Frustrating spins 1 on a vertex-sharing pair of tetrahedra

All 7 sites have spin s = 1. H = Σ J Sᵢ·Sⱼ over 12 bonds:
J = 1 on 1–3, 2–3, 3–4, 4–7, 5–7, 6–7
J = x on 1–2, 1–4, 2–4, 4–5, 4–6, 5–6
As x rises from 0, bound the first point x* at which the ground state's total spin changes.

Bounds are rounded outwards (lower ones down, upper ones up), and the intercepts and slopes of the states' lines are rounded up. Percentages come from the printed bounds.

Write H = A + xB. For x ≤ 0, Lieb–Mattis applies to the sublattices {1,2,4,5,6} and {3,7}, of spins 5×1 = 5 and 2×1 = 2, so S = 3. Let E be the lowest energy with S = 3, and F that of the other 7 sectors. Certified diagonalization (<0.1 s) gives, at x = 0:
S | multiplets | energy ≥ | slope ⟨B⟩ ≤
0 | 36 | −6.601 | 2.133
1 | 91 | −7.087 | 3.467
2 | 105 | −7.506 | 4.627
3 | 84 | −7.890 | 5.761
4 | 49 | −5.280 | 5.717
5 | 21 | −2.190 | 5.653
6 | 6 | 1.585 | 5.622
The one sector left out has energy ≥ 5.999.

Split B into solvable pieces, with S(…) summing spins:
  0.5 S(1,2,4)² ≥ 0; likewise S(4,5,6)²
Subtract the squares' s(s+1) terms, 3×2 = 6. So B ≥ −6. By Weyl, F ≥ −7.506 − 6x while E's state at x = 0 gives E ≤ −7.889 + 5.761x, so x* ≥ 0.383/11.761 ≥ 0.0325.

E and F are concave, so they lie above their chords and below their states' lines ⟨A⟩ + x⟨B⟩. The spin holds while one of E's lines is under F's chords, and has changed once one of F's lines is under E's chords. A coarse scan first finds the spin changed at x = 0.5, so start there.
x = 0.5: E ≥ −5.093 with line −7.628 + 5.072x, and F ≥ −5.973 (S = 0) with line −5.208 − 1.528x.
  −7.889 + 5.761x minus F's chord is −0.383 at 0 and 0.9645 at 0.5, so x* ≥ 0.5×0.383/1.3475 ≥ 0.14.
  −5.208 − 1.528x minus E's chord is 2.682 at 0 and −0.879 at 0.5, so x* ≤ 0.5×2.682/3.561 ≤ 0.38.
x = 0.3: E ≥ −6.179 with line −7.862 + 5.612x, and F ≥ −6.134 (S = 2) with line −7.479 + 4.486x.
  [0, 0.3] is safe: at worst, at 0.3, −6.178 < −6.134.
  −7.862 + 5.612x minus F's chord is −0.0444 at 0.3 and 0.917 at 0.5, so x* ≥ 0.3 + 0.2×0.0444/0.9614 ≥ 0.309.
  −7.479 + 4.486x minus E's chord is 0.0458 at 0.3 and −0.143 at 0.5, so x* ≤ 0.3 + 0.2×0.0458/0.1888 ≤ 0.349.
x = 0.37: E ≥ −5.789 with line −7.832 + 5.525x, and F ≥ −5.95 (S = 0) with line −6.399 + 1.216x.
  −7.862 + 5.612x minus F's chord is −0.0444 at 0.3 and 0.16444 at 0.37, so x* ≥ 0.3 + 0.07×0.0444/0.20884 ≥ 0.314.
  −6.399 + 1.216x minus E's chord is 0.1448 at 0.3 and −0.16008 at 0.37, so x* ≤ 0.3 + 0.07×0.1448/0.30488 ≤ 0.334.
x = 0.32: E ≥ −6.0668 with line −7.856 + 5.5914x, and F ≥ −6.0444 (S = 2) with line −7.4728 + 4.464x.
  [0.3, 0.32] is safe: at worst, at 0.32, −6.066 < −6.045.
  −7.856 + 5.5914x minus F's chord is −0.022352 at 0.32 and 0.162818 at 0.37, so x* ≥ 0.32 + 0.05×0.022352/0.18517 ≥ 0.3260.
  −6.399 + 1.216x minus E's chord is 0.05692 at 0.32 and −0.16008 at 0.37, so x* ≤ 0.32 + 0.05×0.05692/0.217 ≤ 0.3332.
x = 0.335: E ≥ −5.9831 with line −7.8503 + 5.574x, and F ≥ −5.9947 (S = 0) with line −6.4469 + 1.3501x.
  −7.8503 + 5.574x minus F's chord is −0.02222 at 0.32 and 0.01169 at 0.335, so x* ≥ 0.32 + 0.015×0.02222/0.03391 ≥ 0.3298.
  −6.4469 + 1.3501x minus E's chord is 0.051932 at 0.32 and −0.0115165 at 0.335, so x* ≤ 0.32 + 0.015×0.051932/0.0634485 ≤ 0.3323.
x = 0.331: E ≥ −6.0054 with line −7.8519 + 5.5788x, and F ≥ −6.0001 (S = 0) with line −6.4517 + 1.3648x.
  [0.32, 0.331] is safe: at worst, at 0.331, −6.005 < −6.001.
  −7.8519 + 5.5788x minus F's chord is −0.0052172 at 0.331 and 0.011698 at 0.335, so x* ≥ 0.331 + 0.004×0.0052172/0.0169152 ≥ 0.3322.

So 0.3322 ≤ x* ≤ 0.3323. The width is 0.030% of the lower end, and Weyl's bound reached 9.8% of that end. To first order in x, S = 2 would cross at (−7.506 + 7.89)/(5.761 − 4.627) ≈ 0.339. Classical spins start to cant near 0.333. Further diagonalization finds a ground state with S = 0 at x = 0.333 and 0.5; S = 0 or 1 (tied to rounding) at x = 1; S = 1 at x = 1.5, 2, 3, 5 and 10.